Weighted Anderson clusters for the spin-(2, ½, 2) Heisenberg chain of linked isosceles triangles

Each cell n ∈ ℤ has spins aₙ, bₙ and cₙ of lengths 2, ½ and 2 (ħ = 1), and

H = Σₙ [aₙ·bₙ + bₙ·cₙ + 1.5 aₙ·cₙ + 0.25 cₙ·aₙ₊₁].

Bound the ground-state energy per cell, e, by sharing each coupling among its copies in a finite cluster, equally and then optimally.

Gaps come from the printed, rounded bounds.

If the translates of K add up to H, then e is at least K's lowest level. All bounds are verified and rounded outwards. On the consecutive sites a₁, b₁, c₁, a₂, b₂ (written a₁…b₂), equal shares give

K = (1/2) (a₁·b₁ + a₂·b₂) + b₁·c₁ + (3/2) a₁·c₁ + (1/4) c₁·a₂.

The lowest sectors of K begin at −8.312 for total spin 0 (4 multiplets), −9.954 for 1 (12), −10.652 for 2 (17) and −9.449 for 3 (16). So e ≥ −10.652.

The lowest multiplet has ⟨a₁·b₁⟩ = 0.96 and ⟨a₂·b₂⟩ = −1.48. To first order, moving part of a positive coupling to a copy with a higher mean raises the level. Optimizing and rounding gives

K = a₁·b₁ + b₁·c₁ + 1.5 a₁·c₁ + 0.25 c₁·a₂.

The lowest sectors of K begin at −7.535 for total spin 0, −9.6194 for 1, −9.6194 for 2 and −9.465 for 3. So e ≥ −9.620. These shares leave b₂ out altogether.

Matrix-product states of bond dimension χ give e ≤ −8.490 (χ = 2), −9.183 (χ = 4), −9.307 (χ = 8), −9.318 (χ = 16), −9.324 (χ = 32) and −9.326 (χ = 48). For 7 of the 12 clusters tried, picked by their results, the table has the lower bound with equal shares, that level's total spin, and the bound with optimized shares. A gap is the distance to −9.326 as a fraction of |e| ≈ 9.326.

cluster | spins | states | equal shares | total spin | gap | optimized | gap | time
a₁…a₂ | 4 | 250 | −9.620 | 3/2 | 3.2% | −9.620 | 3.2% | 0.01 s
a₁…b₂ | 5 | 500 | −10.652 | 2 | 14% | −9.620 | 3.2% | 0.02 s
b₁…c₂ | 5 | 500 | −10.652 | 2 | 14% | −9.620 | 3.2% | 0.02 s
c₁…a₃ | 5 | 1250 | −9.533 | ½ | 2.2% | −9.533 | 2.2% | 0.01 s
b₁…a₃ | 6 | 2500 | −10.744 | 0 | 15% | −9.533 | 2.2% | 0.07 s
a₁…a₃ | 7 | 12500 | −9.486 | 1 | 1.7% | −9.413 | 0.93% | 0.2 s
a₁…b₃ | 8 | 25000 | −10.174 | 5/2 | 9.1% | −9.413 | 0.93% | 1 s

So −9.413 ≤ e ≤ −9.326. The lower bound comes from the row a₁…a₃, by a separate certificate that is not printed. The cluster b₁…c₂, which cuts a₁·b₁, a₁·c₁ on the left and c₂·a₃ on the right, leaves an optimized gap of 0.294, which is 1.4 times the 0.207 of c₁…a₃, which cuts b₁·c₁, a₁·c₁ on the left and a₃·b₃, a₃·c₃ on the right. On b₁…a₃ optimizing gains 1.211. With the rest kept equal, reweighting bₙ·cₙ alone recovers over 99.9% of the unrounded gain; cₙ·aₙ₊₁ alone, 8% (separate gains need not add up).

On a₁…a₃, the rounded shares below, listed from left to right, prove e ≥ −9.423. This cluster's −9.413 in the table above uses the shares before rounding. At the optimum, some state of the lowest level gives all copies of a term one mean. The means are uncertified.

term | copies' means at equal shares | new shares | common mean at the optimum | trial state
aₙ·bₙ | −1.10, −1.32 | 0.24, 0.76 | −0.408 | −0.111
bₙ·cₙ | 0.88, 1.00 | 0.26, 0.74 | 0.144 | −0.111
aₙ·cₙ | −5.74, −5.48 | 0.4, 1.1 | −5.610 | −5.662
cₙ·aₙ₊₁ | −2.49, −3.90 | 0.17, 0.08 | −2.936 | −2.453

With coupling J on cₙ·aₙ₊₁, the cluster a₁…b₂ has these rounded best shares. The upper bounds use χ ≤ 16.

J | equal-share bound | shares of aₙ·bₙ | e ≥ | e ≤
0.125 | −10.312 | 1, 0 | −9.207 | −9.083
0.375 | −11.072 | 1, 0 | −10.102 | −9.677
0.5 | −11.542 | 1, 0 | −10.623 | −10.100
0.75 | −12.577 | 0.9, 0.1 | −11.737 | −11.063